Delsarte–Yudin and Cohn–Woo three-point bounds for 19 particles on the sphere S¹² with the Coulomb repulsion 1/r

N = 19 classical particles lie on the unit sphere in ℝ¹³, and r is the chord between two. The energy E sums 1/r over all 171 pairs, and E₀ is its minimum.

Bounds are rounded outwards (lower ones down, upper ones up). The percentages that pairs and triples leave or close come from the printed bounds.

With t = x·y = 1 − r²/2, a pair has f(t) = 1/(2 − 2t)^(1/2). The zonal polynomials of S¹² are P₁ = t, P₂ = (13t² − 1)/12, P₃ = (5t³ − t)/4, P₄ = (85t⁴ − 30t² + 1)/56, … By the addition theorem, each structure factor S_k = 1 + (2/19) Σ_pairs P_k(t) is a sum of squares. For h = Σ c_k P_k,
E = 180.5 c₀ − 9.5 h(1) + Σ_pairs (f − h) + 9.5 Σ_(k≥1) c_k S_k,
so E₀ ≥ 180.5 c₀ − 9.5 h(1) if h ≤ f and c₁, c₂, … ≥ 0.

Where should h touch f? The uniform moments are ⟨t^j⟩ = 0, 1/13, 0, … If S₁ to S_m vanished, a particle's 18 partners would have Σ t^j = 19⟨t^j⟩ − 1 = −1, 6/13, −1, … up to j = m. Rule m, the Gauss or Radau quadrature for these sums, puts w partners at each root t of a polynomial. As f's derivatives are nonnegative, its Hermite interpolant there is an h ≤ f. Each has c_k ≥ 0, and proves E₀ ≥ 9.5 Σ w f. The last column is the rule's own 1 + Σ w P_(m+1)(t), which no real configuration can make negative. All entries are calculated from the unrounded t and w.
m | polynomial | t (w) | f(t) | lower bound | S_(m+1)
1 | 18t + 1 | −1/18 (18) | 0.6882 | 117.690 | −0.44
2 | (t + 1)(221t + 7) | −1 (0.44), −0.032 (17.56) | 0.5000, 0.6962 | 118.217 | 0.69
At m = 3, 65t² + 156t + 7 has a root outside (−1, 1). Rule 2 has S₄ = 1.7, S₅ = 0.51, S₆ = 1.4, S₇ = 0.58, S₈ = 1.5, and nothing negative up to k = 14, so by duality those degrees add nothing.

For an explicit h of degree 2, round the nodes to −1, 0, 0 (doubled where h is tangent). Calculated unrounded and shown to 5 decimals, f's divided differences are
order 0: 0.5, 0.70711, 0.70711
order 1: 0.20711, 0.35355
order 2: 0.14645
h = 0.5 + 0.20711(t + 1) + 0.14645(t + 1)t
= 0.70711 + 0.35355t + 0.14645t²
= 0.71837 + 0.35355 P₁ + 0.13518 P₂.
Here f − h = (t + 1)t² f⁽³⁾(ξ)/6 ≥ 0, h(1) = 1.2071 and E₀ ≥ 118.19.

Could real particles follow rule 2? Call its shells A, B. The polynomials ℓ_a = Σ ℓ_ak P_k that are 1 on shell a and 0 on the others are −0.0327 − 1.0327 P₁, 1.0327 + 1.0327 P₁. Sums of their products would be uniform averages, so a pair in shell c, at t, would carry 19 Σ ℓ_ak ℓ_bk P_k(t)/n_k − ℓ_a(1)δ_bc − ℓ_b(1)δ_ac triangles with the other sides a and b, where n_k = 1, 13 counts harmonics. The table uses the unrounded t and ℓ.
ab on c | Gram determinant | count
AA on A | −4 | 0.592
AB on A | −1.064 | −1.149
BB on A | −0.004 | 18.705
AA on B | −1.064 | −0.029
AB on B | −0.004 | 0.473
BB on B | 0.997 | 16.083
The count is negative for AB on A and AA on B. The count is positive, although a negative determinant forbids the triangle, for AA on A, BB on A and AB on B.

For three distinct particles x, y, z let u = x·y, v = x·z, p = y·z − uv and q = (1 − u²)(1 − v²). The zonal polynomials of the azimuths about x become Q₀ = 1, Q₁ = p, Q₂ = (12p² − q)/11, Q₃ = (14p³ − 3pq)/11, Q₄ = (224p⁴ − 84p²q + 3q²)/143, Q₅ = (288p⁵ − 160p³q + 15pq²)/143, … Averaged over triples, M_k[i, j] = 17⟨u^i v^j Q_k⟩ + ⟨u^(i+j) (1 − u²)^k⟩ is positive semidefinite, by the same addition theorem, and the Gram determinant requires q ≥ p². A semidefinite program adds this up to total degree D, and interval arithmetic verifies its bound.
D | moments | nearest shells t (w) with w > 0.06, uncertified | lower bound | seconds
4 | 10 | −1 (0.4), −0.05 (10.2), −0.002 (7.4) | 118.247 | 0.09
6 | 22 | −0.9 (0.6), −0.06 (8.9), 0 (8.5) | 118.284 | 0.3
8 | 40 | −1 (0.2), −0.94 (0.2), −0.25 (1.8), −0.01 (15.8) | 118.3300 | 0.4
10 | 66 | −1 (0.4), −0.19 (3.4), 2×10⁻⁵ (14.3) | 118.3312 | 0.9
12 | 101 | −1 (0.4), −0.19 (3.4), 0 (14.3) | no gain | 2.4
14 | 146 | −1 (0.4), −0.19 (3.4), 0 (14.3) | no gain | 3.0

The best of 1000 numerical descents has, numerically, 2 kinds of site (15 + 4). Its pairs lie at t = −1/2 (×15), −1/3 (×6), 0 (×150), where f = 0.5774, 0.6124, 0.7071. Its verified energy gives 118.3312 ≤ E₀ ≤ 118.4006. Random positions average 125.104, so the correlation energy (the amount that the upper bound saves) is 6.703. Pairs alone leave 2.7% of the correlation energy. Triples close 16.3% of that at D = 4, 36.5% at D = 6, 61.5% at D = 8, 62.2% at D = 10, 62.2% at D = 12 and 62.2% at D = 14, leaving 1.0%.

At D = 8 the gain over pairs (uncertified) falls to 19% without M₁ and 12% without M₂. It stays above 95% without any one of q ≥ p², M₀, M₃ and M₄. At D = 12, S₁ to S₄ are 0, 0.032, 0.75, 1.6 in the relaxed optimum (where 0 means under 10⁻⁴) and 0, 0.0037, 0.97, 1.2 in the trial. On the trial, the certificate's slack comes from penalized triangles (34%), M₂ (33%), pairs off the contacts (27%), M₀ (6%) and smaller terms (under 1%). No pair's slack can exceed the gap, so interval bounds on it show that a ground state has every r ≥ 0.35.